Lehmann's bounds on four ¹A₁ levels of He₃⁴⁺ beside a charge −1 (square, R = 1.25 bohr)

Two electrons move in the continuum around fixed point charges: He(1), He(2), He(3) and X go round a square of side R, where R = 1.25. In atomic units Ĥ = h₁ + h₂ + 1/r₁₂, with h = −∇²/2 − 2/r_He(1) − 2/r_He(2) − 2/r_He(3) + 1/r_X. Energies omit the Coulomb energy among the centres, −2·2/1.25 + 2·4/1.25 − 2/1.768 + 4/1.768 ≈ 4.331. The point group is C2v, with He(1) at (0, 0.88, −0.13), He(2) at (0, 0, 0.76), He(3) at (0, −0.88, −0.13) and X at (0, 0, −1.01). In the sector ¹A₁ (totally symmetric), the levels are E₀ ≤ E₁ ≤ …, with each multiplet counted once. Enclose the lowest few together.

Energy bounds are rounded outwards (lower ones and ρ down, upper ones up), and certified gaps are rounded up. Heights above E₀ and their percentages come from the printed bounds.

The states of h below −0.96 are counted by the eigenvalues above 1 of its Birman–Schwinger kernel. Expanding that in 1540 Sturmians, with a bound on the rest, shows that eigenvalue number 15 is at most 0.961, so there are only 14: 7×a₁ + 3×b₂ + 3×b₁ + a₂. Gaussian orbitals |i⟩ approximate those, and 2×b₂ + 4×a₁ + a₂ + 2×b₁ more allow for correlation. Bounds on their residuals prove h ≥ Σ eᵢ|i⟩⟨i| − 0.96(1 − P), where P projects on all 23. These are the main ones used below, with their radius about the centre of |charge|, their mean inverse distance from each kind of centre (which shows where they sit) and their e:

orbital | √⟨r²⟩ | ⟨1/r_He(1)⟩ | ⟨1/r_He(2)⟩ | ⟨1/r_X⟩ | e
1a₁ | 0.961 | 1.04 | 1.76 | 0.67 | −4.898
1b₂ | 1.19 | 1.38 | 0.82 | 0.71 | −3.638
2a₁ | 1.23 | 1.10 | 1.38 | 0.71 | −3.158
3a₁ | 2.1 | 0.57 | 0.75 | 0.45 | −1.936
4a₁ | 2.1 | 0.60 | 0.53 | 0.57 | −1.509
5a₁ | 2.9 | 0.44 | 0.51 | 0.39 | −1.280

Without repulsion a configuration has its bare energy, the sum of its e. A state with an electron outside P is only known to lie above −4.898 − 0.96 = −5.858, a ceiling on every bound from these orbitals. Bazley's projection restores part of the repulsion: by Cauchy–Schwarz, 1/r₁₂ is at least the operator that is (Q r₁₂ Q)⁻¹ on a set Q of configurations and 0 elsewhere, so that replacement lowers every level.

Alone in Q, a configuration is lifted by 1/⟨r₁₂⟩, which is less than its true ⟨1/r₁₂⟩, while the others stay at their bare energies. The lowest few are:

sector | configuration | bare | ⟨r₁₂⟩ | bare + 1/⟨r₁₂⟩ | ⟨1/r₁₂⟩
¹A₁ | (1a₁)² | −4.898 − 4.898 = −9.796 | 1.117 | −8.90 | 1.18
¹A₁ | 1a₁ 2a₁ | −4.898 − 3.158 = −8.056 | 1.196 | −7.22 | 1.20
¹A₁ | (1b₂)² | −3.638 − 3.638 = −7.276 | 1.504 | −6.61 | 0.982
¹A₁ | 1a₁ 3a₁ | −4.898 − 1.936 = −6.834 | 1.961 | −6.32 | 0.715
¹A₁ | 1a₁ 4a₁ | −4.898 − 1.509 = −6.407 | 2.195 | −5.95 | 0.572
¹A₁ | (2a₁)² | −3.158 − 3.158 = −6.316 | 1.552 | −5.67 | 0.899
¹A₁ | 1a₁ 5a₁ | −4.898 − 1.280 = −6.178 | 2.797 | −5.82 | 0.470

That projection supplies a ρ ≤ Eₙ. Take the lowest n Ritz functions ψ of K correlated Gaussians, with upper bounds λ and residuals r = (Ĥ − λ)ψ. If their matrix of (Ĥ − x)(Ĥ − ρ) has k negative eigenvalues, then at least k levels lie between x and ρ, so Eₙ₋ₖ > x. That is Lehmann's bound. Even with half its kinetic energy, h is certified to stay above −7.4. So with T the electrons' kinetic energy and any s > 0, Ĥ + c ≥ (T + s)/2 for c = 14.8 + s/2. Dividing the product by Ĥ + c gives a weighted bound, in which (ρ + c)μ takes the place of ‖r‖² when x is near λ, for a certified μ ≥ 2⟨r|(T + s)⁻¹|r⟩. For comparison, "one by one" estimates the gap from applying that to single functions from the top down, each taking as its ρ the better of the result for the level above and Bazley's bound on it.

¹A₁ has 11·12/2 (a₁⊗a₁) + 5·6/2 (b₂⊗b₂) + 5·6/2 (b₁⊗b₁) + 2·3/2 (a₂⊗a₂) = 99 configurations. With Q made from the lowest orbitals:

orbitals | size of Q | E₀ ≥ | E₁ ≥ | E₂ ≥ | E₃ ≥ | E₄ ≥
1 | 1 | −8.901 | −8.056 | −7.276 | −6.834 | −6.407
2 | 2 | −8.881 | −8.056 | −6.834 | −6.582 | −6.407
3 | 4 | −8.855 | −7.184 | −6.834 | −6.504 | −6.407
4 | 5 | −8.851 | −7.184 | −6.834 | −6.504 | −6.407
6 | 10 | −8.830 | −7.178 | −6.495 | −6.407 | −6.284
9 | 18 | −8.827 | −7.176 | −6.480 | −6.284 | −6.178
14 | 41 | −8.818 | −7.154 | −6.475 | −6.264 | −5.930
18 | 60 | −8.807 | −7.144 | −6.435 | −6.261 | −5.911
23 | 99 | −8.768 | −7.083 | −6.419 | −6.223 | −5.905

Take n = 4, ρ = −5.905, s = 5 and c = 17.3. In brackets is each Ritz value's gap to its weighted lower bound, with both rounded outwards:

K | λ₀ | λ₁ | λ₂ | λ₃ | seconds
8 | −8.495 (7.373) | −6.821 (5.820) | −6.129 (3.407) | −5.942 (3.391) | 0.2
16 | −8.662 (1.285) | −6.946 (2.375) | −6.264 (2.714) | −6.121 (1.920) | 0.5
32 | −8.702 (0.152) | −6.993 (0.818) | −6.323 (1.308) | −6.168 (1.033) | 1.2
64 | −8.716 (0.034) | −7.016 (0.119) | −6.347 (0.317) | −6.189 (0.414) | 3.9
128 | −8.7191 (0.0055) | −7.021 (0.022) | −6.352 (0.062) | −6.195 (0.087) | 14
256 | −8.71964 (0.00088) | −7.0226 (0.0035) | −6.353 (0.012) | −6.196 (0.015) | 57

At K = 256, the certified gaps compare with the estimates from the matrix's diagonal alone:

level | ‖r‖²/(ρ − λ) | unweighted gap | μ(ρ + c)/(ρ − λ) | weighted gap | one by one
E₀ | 0.694/2.81464 ≈ 0.25 | 0.28 | 0.000217·11.395/2.81464 ≈ 0.00088 | 0.00088 | 0.0013
E₁ | 0.659/1.1176 ≈ 0.59 | 1.1 | 0.000332·11.395/1.1176 ≈ 0.0034 | 0.0035 | 0.0057
E₂ | 0.587/0.448 ≈ 1.3 | 1.4 | 0.000422·11.395/0.448 ≈ 0.011 | 0.012 | 0.033
E₃ | 0.548/0.291 ≈ 1.9 | 1.5 | 0.000357·11.395/0.291 ≈ 0.014 | 0.015 | 0.014

level | leading configurations (uncertified) | best enclosure | height above E₀
E₀ | (1a₁)² 96% | [−8.72052, −8.71964] | —
E₁ | 1a₁ 2a₁ 84%, (1b₂)² 10% | [−7.0261, −7.0226] | [1.69354, 1.69792] (±0.13%)
E₂ | (1b₂)² 74%, 1a₁ 2a₁ 8% | [−6.365, −6.353] | [2.35464, 2.36752] (±0.27%)
E₃ | 1a₁ 3a₁ 83%, 1a₁ 7a₁ 5% | [−6.211, −6.196] | [2.50864, 2.52452] (±0.32%)